Temple and Schur bounds for Cu₄Ni as an edge-capped square

Site 1 is Ni²⁺ (s = 1); sites 2, 3, 4, 5 are Cu²⁺ (s = 1/2). H = Σ J Sᵢ·Sⱼ over 6 bonds (model values, cm⁻¹):
J = 100 on 2–3, 3–4
J = 60 on 1–4
J = 50 on 1–2
J = 40 on 1–5
J = −12 on 2–5
Bound E(S), the lowest energy of total spin S, and find the ground state's spin.

Bounds are rounded outwards (lower ones down, upper ones up), and the squared elements w and the terms of Schur's sum are rounded up. Errors and differences come from the printed numbers.

With S(…) summing spins, H is H₀ = 100 S(2,4)·S₃ + 40 S₁·S(2,3,4,5) plus V = 10 S₁·S₂ − 40 S₁·S₃ + 20 S₁·S₄ − 12 S₂·S₅. If S(2,4), S(2,3,4) and S(2,3,4,5) have spins a, b and c, H₀ has Kambe's levels ε = −50 a(a+1) + 50 b(b+1) − 20 c(c+1) + 20 S(S+1) − 77.5. Piece by piece,
  10 S₁·S(2,4) ≥ −10×1×(1 + 1) = −20
  −40 S₁·S₃ ≥ −40×1×(1/2) = −20
  10 S₁·S₄ ≥ −10×(1/2)×(1 + 1) = −10
  −12 S₂·S₅ ≥ −12×(1/2)×(1/2) = −3
Pairs in several pieces get their full J: 2×10 = 20 on 1–4. So V ≥ −20 − 20 − 10 − 3 = −53.

By Weyl, a sector's nth level is at least its nth ε − 53; ρ is this bound for n = 2. Its first Kambe state has ⟨H⟩ = η ≥ E, where each bond of V adds J × projection factors × the dot product of the groups it joins. V's squared elements w to other states follow from 6j symbols, and only nonzero ones are listed. Temple gives E ≥ η − Σw/(ρ − η) if η < ρ. The Schur complement gives E ≥ L if L < ρ and Σ w/(ε − 53 − L) ≤ η − L.

S = 0, 3 multiplets: (a, b, c) = (1, 1/2, 1) at ε = −180, (0, 1/2, 1) at −80, (1, 3/2, 1) at −30.
  η = −180 + 10×(1/3)×(−2) − 40×(−1/6)×(−2) + 20×(1/3)×(−2) − 12×(2/3)×(1/4) = −646/3, between −215.334 and −215.333, and ρ = −133.
  To (0, 1/2, 1) at −80: w = (4×10 − 4×20 + 12)²×1/48 < 16.34
  To (1, 3/2, 1) at −30: w = (10 + 2×40 + 20 + 12)²×1/18 < 826.9
  Temple: E ≥ −215.334 − 843.24/82.333 ≥ −225.58.
  Schur: L = −221.49 works, as 16.34/88.49 + 826.9/138.49 ≤ 0.185 + 5.971 = 6.156 ≤ 6.156.

S = 1, 6 multiplets: (a, b, c) = (1, 1/2, 1) at ε = −140, (1, 1/2, 0) at −100, (1, 3/2, 2) at −70, (0, 1/2, 1) at −40, …
  η = −140 + 10×(1/3)×(−1) − 40×(−1/6)×(−1) + 20×(1/3)×(−1) − 12×(2/3)×(1/4) = −476/3, between −158.667 and −158.666, and ρ = −153.
  To (1, 1/2, 0) at −100: w = (2×10 + 40 + 2×20)²×1/18 < 555.6
  To (1, 3/2, 2) at −70: w = (10 + 2×40 + 20)²×5/72 < 840.3
  To (0, 1/2, 1) at −40: w = (2×10 − 2×20 + 12)²×1/48 < 1.334
  To (0, 1/2, 0) at 0: w = (10 − 20)²×1/6 < 16.67
  To (1, 3/2, 1) at 10: w = (10 + 2×40 + 20 + 2×12)²×1/72 < 249.4
  Temple: E ≥ −158.667 − 1663.304/5.666 ≥ −452.23, worse than Weyl's −193.
  Schur: L = −188.81 works, as 555.6/35.81 + 840.3/65.81 + 1.334/95.81 + 16.67/135.81 + 249.4/145.81 ≤ 15.516 + 12.769 + 0.014 + 0.123 + 1.711 = 30.133 ≤ 30.143.

Diagonalization certifies −219.507 ≤ E(0) ≤ −219.506. Errors from that upper end, relative to η − E ≈ −215.333 + 219.506 = 4.173, with Schur and Ritz keeping the lowest Kambe states exactly:
  Weyl: ≥ −233 (323%)
  Temple: ≥ −225.58 (146%)
  1 state: ≥ −221.49 (48%), ≤ −215.333 (100%)
  2 states: ≥ −221.41 (46%), ≤ −215.42 (97.9%)
Second-order perturbation theory, −215.333 − 16.34/100 − 826.9/150 ≈ −221.01, is too low by 36% of η − E.

For other spins Weyl gives E(2) ≥ −113 from (1, 1/2, 1), E(3) ≥ 77 from (1, 3/2, 2). So S = 0 is lowest, by between −188.81 + 219.506 = 30.696 and −158.666 + 219.507 = 60.841 cm⁻¹.